Ground-state phase diagram of the 4-state Potts model on the cubic lattice of linked octahedra

The infinite cubic lattice of linked octahedra consists of the integer points (x, y, z) with exactly two coordinates divisible by 3, with metric R² = x² + y² + z². Each site has one of 4 colours s, and H = Σ J δ(sᵢ, sⱼ), counting each pair once, with couplings labelled by symmetry class.

class | R² | example | pairs per site
1 | 1 | (1,0,0) to (2,0,0) | 1/2
2 | 2 | (1,0,0) to (0,1,0) | 2
3 | 4 | (−1,0,0) to (1,0,0) | 1/2

Bound the ground-state energy per site, E₀, for all real J₁, J₂ and J₃.

With spatial averages P = ⟨δ(sᵢ, sⱼ)⟩, the energy per site is E = (1/2)J₁P₁ + 2J₂P₂ + (1/2)J₃P₃. An inequality that holds in every state of a small cluster can be averaged over all the cluster's symmetry images. That makes it a linear constraint on these moments in any configuration, periodic or not. Below, a, b, c, … are the values on a cluster's sites, in order, and brackets give the classes of their pairs.

On the right triangle a (−1,0,0), b (1,0,0), c (0,1,0) [ac, bc in class 2; ab in 3], weights 1, 1, −1 give ⟨Σ N²⟩ = 3 − 4P₂ + 2P₃ ≥ 1, or L₁ = 1 − 2P₂ + P₃ ≥ 0. Here N is the total weight of the sites of one colour, and 4 integers with a given sum have the least Σ N² when as equal as possible.
On the regular octahedron a (0,0,−1), b (0,−1,0), c (−1,0,0), d (1,0,0), e (0,1,0), f (0,0,1) [ab, ac, ad, ae, bc, bd, bf, ce, cf, de, df, ef in 2; af, be, cd in 3], unit weights give ⟨Σ N²⟩ = 6 + 24P₂ + 6P₃ ≥ 4+4+1+1, or L₂ = −2 + 12P₂ + 3P₃ ≥ 0.

These, with the obvious P₁ ≥ 0, 1 − P₁ ≥ 0, P₂ ≥ 0, P₃ ≥ 0 and 1 − P₃ ≥ 0, enclose a polytope with 10 vertices. As E is linear, its least value at a vertex bounds E₀ from below.

vertex | k with Lₖ = 0 | P₁ | P₂ | P₃ | E
I | 1 | 1 | 1 | 1 | (J₁ + 4J₂ + J₃)/2
II | – | 1 | 0 | 1 | (J₁ + J₃)/2
III | 1 | 0 | 1/2 | 0 | J₂
IV | 2 | 0 | 1/6 | 0 | J₂/3
V | 1 | 1 | 1/2 | 0 | (J₁ + 2J₂)/2
VI | 2 | 1 | 1/6 | 0 | (3J₁ + 2J₂)/6
VII | 2 | 1 | 0 | 2/3 | (3J₁ + 2J₃)/6
VIII | 1 | 0 | 1 | 1 | (4J₂ + J₃)/2
IX | – | 0 | 0 | 1 | J₃/2
X | 2 | 0 | 0 | 2/3 | J₃/3

Periodic structures realize these:
I: colour 1 everywhere.
II: colour 1 at (0,1,0), (0,2,0); colour 2 at (1,0,0), (2,0,0); otherwise colour 3, with periods (3,0,0), (0,3,0), (0,0,3) (6-site cell).
III: colour 1 where x − y + z ≡ 1 mod 3; otherwise colour 2 (6-site cell).
IV: colour 1 at (0,0,1); colour 2 at (1,0,0); colour 3 at (0,2,0), (0,0,2); otherwise colour 4, with periods (3,0,0), (0,3,0), (0,0,3) (6-site cell).
V: colour 1 where x + y + z ≡ 1, 2 mod 6; otherwise colour 2 (12-site cell).
VI: colour 1 at (−1,0,0), (1,0,3); colour 2 at (0,1,0), (0,2,0); colour 3 at (1,0,0), (2,0,0), (0,0,1), (0,0,2); otherwise colour 4, with periods (3,3,0), (3,0,3), (0,3,3) (12-site cell).
VII: colour 1 at (0,0,1), (0,0,2); colour 2 at (0,0,−1), (0,0,4); colour 3 at (0,−1,0), (0,1,0), (0,2,0), (0,1,3); otherwise colour 4, with periods (3,3,0), (3,0,3), (0,3,3) (12-site cell).
VIII: colour 1 where x + y + z ≡ 0 mod 2; otherwise colour 2 (12-site cell).
IX: colour 1 at (0,0,−1), (0,2,0), (0,0,1), (0,1,3); colour 2 at (0,−1,0), (2,0,0), (0,1,0), (1,0,3); otherwise colour 3, with periods (3,3,0), (3,0,3), (0,3,3) (12-site cell).
X: colour 1 at (2,0,0), (0,1,0); colour 2 at (0,−1,0), (1,0,3); colour 3 at (0,0,−1), (0,2,0), (0,0,1), (0,1,3); otherwise colour 4, with periods (3,3,0), (3,0,3), (0,3,3) (12-site cell).

As all 10 are realized, the bound is always exact. A realized vertex is a ground state wherever no adjacent vertex (in brackets) is lower, for example:
IV: J₂ ≥ 0 (III), J₁ ≥ 0 (VI), J₃ ≥ J₂ (X).
V: 2J₂ + J₃ ≥ 0 (I), J₁ ≤ 0 (III), J₂ ≤ 0 (VI).
VI: J₁ ≤ 0 (IV), J₂ ≥ 0 (V), J₃ ≥ J₂ (VII).
VII: J₃ ≥ 0 (II), J₂ ≥ J₃ (VI), J₁ ≤ 0 (X).
VIII: J₁ ≥ 0 (I), 2J₂ + J₃ ≤ 0 (III), J₂ ≤ 0 (IX).
IX: J₁ ≥ 0 (II), J₂ ≥ 0 (VIII), J₃ ≤ 0 (X).
X: J₂ ≥ J₃ (IV), J₁ ≥ 0 (VII), J₃ ≥ 0 (IX).

The last table starts from the box in which each moment has its own range, and admits the Lₖ by cluster size. It counts the region's vertices and those that a structure realizes. The searches whose results were kept took under 0.01 s, with candidate clusters and inequalities already listed.

inequalities | vertices | realized | relative volume
none | 8 | 4 | 1.44
up to 3 sites | 8 | 6 | 1.08
up to 6 sites | 10 | 10 | 1.00